Bounds on the spin states of a ligand-bridged pair of ions of spin 1 and 3/2

The cluster has six orbitals and seven electrons, with model parameters in eV:
- ion A: orbitals d₁ and d₂ at ε = −10; U = 8, J = 1
- ligand L: orbital p at ε = 0; no interaction
- ion B: orbitals d₁, d₂ and d₃ at ε = −16; U = 8, J = 1
Each atom has Σ εᵢnᵢ + U Σ nᵢ↑nᵢ↓, plus Kanamori's (U − 5J/2)nᵢnⱼ − 2J Sᵢ·Sⱼ + J(c†ᵢ↑c†ᵢ↓cⱼ↓cⱼ↑ + h.c.) for each pair of its orbitals. The hopping −t Σσ (c†ᵢσ cⱼσ + h.c.) has t = 1 for A(d₁)–L(p) and B(d₁)–L(p).

E(S) is this finite model's lowest energy with total spin S, measured from −48 eV, the rounded minimum without hopping. Which spin is lowest, and how much of the Hilbert space does a proof need?

Bounds are rounded outwards (lower ones down, upper ones up, after a tiny safety margin that can shift even round values). Differences and percentages come from the printed numbers.

Write n(s) for an atom with n electrons and spin s. The atomic multiplets used below are
- A: 1(1/2) at −10; 2(1) at −15; 2(0) at −13; 3(1/2) at −11
- L: 0 for any filling
- B: 2(1) at −27; 2(0) at −25; 3(3/2) at −33; 3(1/2) at −30; 4(1) at −29; 4(0) at −27

Sort the states of spin S into classes by the multiplet on each atom. If a state's parts have lengths xₖ, then ⟨H⟩ ≥ Σ fₖxₖ² − 2Σ τₖₗxₖxₗ, where fₖ is class k's atomic energy and τₖₗ, for l < k, is the norm of the hopping between two classes. So this comparison matrix's lowest eigenvalue bounds E(S) from below. H also conserves the parity of the electron count in each of {A(d₁), L(p), B(d₁)}, A(d₂), B(d₂) and B(d₃), so each parity sector can have its own matrix, and E(S) is at least the least of their bounds. Numerically a lowest state lies in (even, odd, odd, odd) for S = 1/2, 3/2 and 5/2. There the matrix has 15 classes for S = 1/2, 11 classes for S = 3/2 and three classes for S = 5/2.

class | A L B | f | τ to earlier rows, S = 1/2 | τ to earlier rows, S = 3/2 | τ to earlier rows, S = 5/2 | x² at the bound, S = 1/2 | true weight
1 | 2(1) 2(0) 3(3/2) | 0 | – | – | – | 0.868 | 0.885
2 | 2(0) 2(0) 3(3/2) | 2 | no such state | – | no such state | – | –
3 | 2(1) 2(0) 3(1/2) | 3 | – | – | no such state | 0.007 | 0.00002
4 | 2(1) 1(1/2) 4(1) | 4 | 1.00 to 1, 1.00 to 3 | 1.00 to 1, 1.00 to 3 | 1.00 to 1 | 0.064 | 0.055
5 | 3(1/2) 1(1/2) 3(3/2) | 4 | 1.00 to 1 | 1.00 to 1, 1.00 to 2 | 1.00 to 1 | 0.053 | 0.054
6 | 2(0) 2(0) 3(1/2) | 5 | – | no such state | no such state | 0.00005 | 0.00001
7 | 2(0) 1(1/2) 4(1) | 6 | 1.00 to 6 | 1.00 to 2 | no such state | 0.0002 | 0.0001
8 | 2(1) 1(1/2) 4(0) | 6 | 1.00 to 3 | 1.00 to 3 | no such state | 0.0002 | <10⁻⁵
9 | 3(1/2) 1(1/2) 3(1/2) | 7 | 1.00 to 3, 1.00 to 6 | 1.00 to 3 | no such state | 0.0006 | 0.0001
10 | 2(0) 1(1/2) 4(0) | 8 | 1.00 to 6 | no such state | no such state | <10⁻⁵ | <10⁻⁵
11 | 3(1/2) 0(0) 4(1) | 8 | 1.22 to 4, 1.15 to 5, 0.707 to 7, 0.816 to 9 | 1.22 to 4, 1.15 to 5, 0.707 to 7, 0.816 to 9 | no such state | 0.005 | 0.004
12 | 1(1/2) 2(0) 4(1) | 9 | 1.22 to 4, 0.707 to 7 | 1.22 to 4, 0.707 to 7 | no such state | 0.001 | 0.0009
13 | 3(1/2) 0(0) 4(0) | 10 | 1.22 to 8, 1.41 to 9, 0.707 to 10 | no such state | no such state | 0.00002 | <10⁻⁵
14 | 3(1/2) 2(0) 2(1) | 10 | 1.15 to 5, 0.816 to 9 | 1.15 to 5, 0.816 to 9 | no such state | 0.0007 | 0.0007
15 | 1(1/2) 2(0) 4(0) | 11 | 1.22 to 8, 0.707 to 10 | no such state | no such state | <10⁻⁵ | <10⁻⁵
16 | 3(1/2) 2(0) 2(0) | 12 | 1.41 to 9 | no such state | no such state | <10⁻⁵ | <10⁻⁵

With their entries unrounded, the matrices' lowest eigenvalues are at least −0.5195, −0.5460 and −0.4495. Next, keep all states below a cut in f. Alone they give an upper bound. Keeping their coupling to the rest, whose own block is replaced by floors from its comparison matrix, gives a lower bound. For S = 1/2 the cuts keep 1, 1, 27, 110 and 169 of 210 states. The last row is a verified diagonalization, and the others took 0.4 s in all.

method | E(1/2) | E(3/2) | E(5/2)
classes by charge alone | ≥ −0.957 | ≥ −0.959 | ≥ −0.450
classes by multiplet | ≥ −0.542 | ≥ −0.594 | ≥ −0.450
classes by multiplet and parity | ≥ −0.520 | ≥ −0.546 | ≥ −0.450
cut at 1 eV | [−0.520, 0.001] | [−0.546, 0.001] | [−0.450, 0.001]
cut at 3 eV | [−0.520, 0.001] | [−0.546, 0.001] | [−0.450, 0.001]
cut at 6 eV | [−0.520, −0.449] | [−0.481, −0.449] | [−0.450, −0.449]
cut at 10 eV | [−0.497, −0.489] | [−0.480, −0.474] | [−0.450, −0.449]
cut at 16 eV | [−0.497, −0.496] | [−0.480, −0.479] | [−0.450, −0.449]
all states | [−0.4961, −0.4960] | [−0.4792, −0.4791] | [−0.4495, −0.4494]

For S = 1/2 the multiplet bound in the sector shown misses the last row's upper end by 0.0235 eV, or 4.7% of |E(1/2)|, which measures the gain from hopping. Making the true state's couplings between classes all negative changes nothing, so the slack comes from its parts not attaining the norms and floors. The ground state is a doublet, and the quartet is 16.8 to 17.0 meV higher. Given its upper bound, the rows down to the cut at 6 eV already exclude the other spins shown. Comparing the bounds by multiplet and parity with each other would wrongly favour S = 3/2. Successive intervals from S = 1/2 are in the ratio 1 : 1.76, where a Heisenberg coupling gives 1 : 5/3 and pure double exchange gives equal ones.

With every hopping scaled, the bound by multiplet and parity and a numerical eigenvector give these brackets.

factor | E(1/2) | E(3/2) | E(5/2) | width/|E(1/2)|
0.25 | [−0.03134, −0.03123] | [−0.03146, −0.03115] | [−0.03101, −0.03100] | 0.35%
0.5 | [−0.1264, −0.1247] | [−0.1283, −0.1234] | [−0.12133, −0.12132] | 1.4%
1.5 | [−1.210, −1.102] | [−1.300, −1.041] | [−0.91548, −0.91547] | 9.8%
2 | [−2.203, −1.917] | [−2.344, −1.797] | [−1.46411, −1.46410] | 15%